A quantum Hall bilayer at total filling 2/3 of graphene's N = 2 Landau level, with Yukawa repulsion

Spin-polarized electrons, half in each of two infinite planes, are confined to graphene's N = 2 Landau level, at total filling ν = 2/3, with no tunnelling. Lengths are in magnetic lengths ℓ, and energies in e²/ℓ. The pair potential is v(r) = exp(−0.8r)/r, with transform v̂(k) = 2π/√(k² + 0.64). The level's form factor is F = 1 − (3/4)x + (1/16)x², with x = k². Between the layers it is v_o = v(√(r² + d²)), for separations d = 0.4, 1.5 and 3. We bound ε, the least interaction energy per particle less the uniform mean field, in this projected model.

Bounds are rounded outwards: lower ones and their terms down, and upper ones (the trial states' energies) up. Gaps and percentages come from the printed numbers.

A particle has on average aₘ ≥ 0 partners of relative angular momentum m in its own layer, and bₘ ≥ 0 in the other. The guiding centres Rⱼ have three nonnegative structure factors s = ⟨|Σⱼσⱼ exp(ik·Rⱼ)|²⟩/N, averaged over angles. In s₊, σ = 1 and the mean density's peak is removed; in s₋, σ = ±1 by layer; and in sₓ, σ flips the layer. With [f] = ∫s f exp(−x/2) dx, x = k² and Laguerre's Lₘ(x),

aₘ = 2/3 − 2(−1)ᵐ + ([Lₘ]₊ + [Lₘ]₋)/2, bₘ = 2/3 + ([Lₘ]₊ − [Lₘ]₋)/2, [Lₘ]ₓ = (−1)ᵐ(2 − bₘ).

The last relation holds because swapping a pair's labels is, by the statistics, swapping its positions. Likewise aₘ = 0 for even m. With U_± = F²(v̂ ± v̂_o)/(8π), ε = ε₀ + ([U₊]₊ + [U₋]₋)/2, where ε₀ = −½∫(U₊ + U₋) exp(−x/2) dx = −0.16707, rounded down. Since s ≥ 0, any W ≤ U has [W] ≤ [U], and any Y ≥ 0 has [Y] ≥ 0. A certificate is a W whose moment the constraints bound from below. Interval arithmetic proves each inequality for all x > 0.

d = 0.4.
W₊ = 0.021135L₀ − 0.000005L₁ + 0.013665L₂ + 0.011315L₃ + 0.005805L₄ + 0.000325L₅ = 0.05224 − 0.086115x + 0.08569x²/2 − 0.037785x³/6 + 0.00743x⁴/24 − 0.000325x⁵/120 ≤ U₊
W₋ = 0.019665L₀ + 0.000005L₁ + 0.013545L₂ + 0.011315L₃ + 0.005645L₄ + 0.000335L₅ = 0.05051 − 0.085295x + 0.08471x²/2 − 0.037245x³/6 + 0.00732x⁴/24 − 0.000335x⁵/120 ≤ U₋
Y = 0.00002L₀ − 0.00001L₁ + 0.00002L₂ + 0.00001L₄ − 0.00001L₅ = 0.00003 − 0.00002x − 0.00002x²/2 + 0.00006x³/6 − 0.00004x⁴/24 + 0.00001x⁵/120 ≥ 0

x | 0.5 | 1 | 1.6 | 2 | 2.2 | 4 | 7.5 | 10.1
U₊ | 0.1588 | 0.0305 | 0.0004 | 0.0146 | 0.0270 | 0.1651 | 0.1423 | 0.0038
W₊ | 0.0191 | 0.0030 | 0.0003 | 0.0059 | 0.0102 | 0.0667 | 0.0749 | 0.0017
U₋ | 0.0334 | 0.0076 | 0.0001 | 0.0046 | 0.0088 | 0.0670 | 0.0734 | 0.0022
W₋ | 0.0177 | 0.0017 | −0.0010 | 0.0045 | 0.0088 | 0.0650 | 0.0733 | −0.0055
Y | 0.00002 | 8×10⁻⁶ | 3×10⁻⁶ | 6×10⁻⁶ | 9×10⁻⁶ | 0.0001 | 0.0002 | 0.0005

So [W₊]₊ + [W₋]₋ − [Y]ₓ = 0.1122 − 0.10448ν + 0.00149b₀ + 0.00014b₂ + 0.02263a₃ + 0.00017b₄ + 0.00066a₅, and ε ≥ −0.16707 + 0.02127 = −0.14580.

d = 1.5.
W₊ = 0.03245L₀ + 0.02115L₂ + 0.0183L₃ + 0.0093L₄ + 0.00115L₅ = 0.08235 − 0.14015x + 0.14335x²/2 − 0.067x³/6 + 0.01505x⁴/24 − 0.00115x⁵/120 ≤ U₊
W₋ = 0.03175L₀ + 0.02095L₂ + 0.0183L₃ + 0.0093L₄ + 0.00115L₅ = 0.08145 − 0.13975x + 0.14315x²/2 − 0.067x³/6 + 0.01505x⁴/24 − 0.00115x⁵/120 ≤ U₋
Y = 0.0001L₀ ≥ 0

x | 0.5 | 1 | 1.7 | 1.9 | 4 | 7.1 | 7.8 | 8.3
U₊ | 0.1155 | 0.0219 | 0.0016 | 0.0068 | 0.1206 | 0.1258 | 0.0956 | 0.0715
W₊ | 0.0288 | 0.0033 | 0.0015 | 0.0062 | 0.1046 | 0.1244 | 0.0952 | 0.0704
U₋ | 0.0767 | 0.0163 | 0.0013 | 0.0057 | 0.1115 | 0.1220 | 0.0932 | 0.0699
W₋ | 0.0281 | 0.0027 | 0.0010 | 0.0057 | 0.1037 | 0.1213 | 0.0913 | 0.0659
Y | 0.0001 | 0.0001 | 0.0001 | 0.0001 | 0.0001 | 0.0001 | 0.0001 | 0.0001

So [W₊]₊ + [W₋]₋ − [Y]ₓ = 0.1718 − 0.1647ν + 0.0008b₀ + 0.0002b₂ + 0.0366a₃ + 0.0023a₅, and ε ≥ −0.16707 + 0.03100 = −0.13607.

d = 3.
W₊ = 0.0327L₀ + 0.0214L₂ + 0.01875L₃ + 0.00955L₄ + 0.0012L₅ = 0.0836 − 0.14325x + 0.14695x²/2 − 0.06895x³/6 + 0.01555x⁴/24 − 0.0012x⁵/120 ≤ U₊
W₋ = W₊ ≤ U₋
Y = 0.0001L₀ ≥ 0

x | 0.5 | 1 | 1.8 | 1.9 | 4 | 7.1 | 7.2 | 8.6
U₊ | 0.10000 | 0.01947 | 0.00351 | 0.00629 | 0.1162 | 0.1240 | 0.1202 | 0.05632
W₊ | 0.02895 | 0.00297 | 0.00340 | 0.00604 | 0.1064 | 0.1234 | 0.1196 | 0.05025
U₋ | 0.09219 | 0.01866 | 0.00345 | 0.00618 | 0.1159 | 0.1239 | 0.1201 | 0.05631
Y | 0.00010 | 0.00010 | 0.00010 | 0.00010 | 0.00010 | 0.00010 | 0.00010 | 0.00010

So [W₊]₊ + [W₋]₋ − [Y]ₓ = 0.1746 − 0.1672ν + 0.0001b₀ + 0.0375a₃ + 0.0024a₅, and ε ≥ −0.16707 + 0.03156 = −0.13551.

Upper bounds come from Hartree–Fock states. In a coherent one every electron is in the layers' even superposition, and in a staggered one each layer has its own shifted copy of the pattern. Three crystals that converged poorly are left out.

State | d = 0.4 | d = 1.5 | d = 3
coherent uniform occupation | −0.0876 | −0.0648 | −0.0578
coherent stripes | −0.1077 (period 5.4) | −0.0796 (period 5.4) | −0.0702 (period 5.4)
coherent triangular Wigner crystal | −0.1041 (of holes) | −0.0771 (of holes) | −0.0677 (of holes)
coherent triangular crystal of 2-particle bubbles | −0.1110 (of holes) | −0.0821 (of holes) | −0.0725 (of holes)
coherent triangular crystal of 3-particle bubbles | −0.1033 (of holes) | −0.0765 (of holes) | −0.0677 (of holes)
staggered stripes | −0.1024 (period 6.1) | −0.1023 (period 5.4) | −0.1023 (period 5.4)
staggered triangular Wigner crystal | −0.0944 | −0.0923 | −0.0920
staggered square Wigner crystal | −0.0967 | −0.0958 | −0.0955
staggered square crystal of 2-particle bubbles | −0.1103 | −0.1070 | −0.1061

Optimized lower bounds follow, first from the pair constraints up to a given m, and last with one group of them left out.

Constraints | d = 0.4 | d = 1.5 | d = 3 | Time
s ≥ 0 alone | −0.1671 | −0.1671 | −0.1671 | –
m ≤ 1 | −0.1671 | −0.1671 | −0.1671 | 0.07 s
m ≤ 3 | −0.1588 | −0.1565 | −0.1564 | 0.1 s
m ≤ 5 | −0.1457 | −0.1357 | −0.1352 | 0.2 s
m ≤ 7 | −0.1447 | −0.1351 | −0.1347 | 0.2 s
m ≤ 11 | −0.1441 | −0.1347 | −0.1343 | 0.4 s
m ≤ 15 | −0.1441 | −0.1344 | −0.1340 | 0.6 s
m ≤ 19 | −0.1441 | −0.1342 | −0.1338 | 0.8 s
m ≤ 19 without the statistics' zeros | −0.1442 | −0.1354 | −0.1350 | –
m ≤ 18 without aₘ ≥ 0 | −0.1655 | −0.1652 | −0.1652 | –
m ≤ 19 without bₘ ≥ 0 | −0.1449 | −0.1344 | −0.1338 | –
m ≤ 19 without sₓ ≥ 0 | −0.1441 | −0.1343 | −0.1338 | –

With gaps relative to the best trial energy:
At d = 0.4, −0.1441 ≤ ε ≤ −0.1110 (30%).
At d = 1.5, −0.1342 ≤ ε ≤ −0.1070 (25%).
At d = 3, −0.1338 ≤ ε ≤ −0.1061 (26%).

The first amplitudes at the relaxations' optima are uncertified, and 0 means under 0.0005.

m | 0 | 1 | 2 | 3 | 4 | 5 | 6 | 7
pseudopotential Vₘ in a layer | 0.197 | 0.0918 | 0.112 | 0.0881 | 0.0552 | 0.0269 | 0.0161 | 0.0104
d = 0.4, Vₘ across | 0.131 | 0.0752 | 0.0735 | 0.0584 | 0.0395 | 0.0240 | 0.0151 | 0.00996
d = 0.4, aₘ | 0 | 0.42 | 0 | 0 | 0 | 3.17 | 0 | 1.88
d = 0.4, bₘ | 0 | 2.21 | 0 | 0.97 | 0 | 1.17 | 0 | 0
d = 1.5, Vₘ across | 0.0454 | 0.0327 | 0.0267 | 0.0211 | 0.0160 | 0.0117 | 0.00852 | 0.00621
d = 1.5, aₘ | 0 | 0.79 | 0 | 0 | 0 | 0.30 | 0 | 5.53
d = 1.5, bₘ | 0.13 | 1.70 | 0 | 0.29 | 2.47 | 0.51 | 0 | 0
d = 3, Vₘ across | 0.0113 | 0.00897 | 0.00725 | 0.00585 | 0.00468 | 0.00372 | 0.00294 | 0.00233
d = 3, aₘ | 0 | 0.81 | 0 | 0 | 0 | 0.20 | 0 | 5.56
d = 3, bₘ | 0.03 | 1.72 | 0 | 0.66 | 2.55 | 0.10 | 0 | 0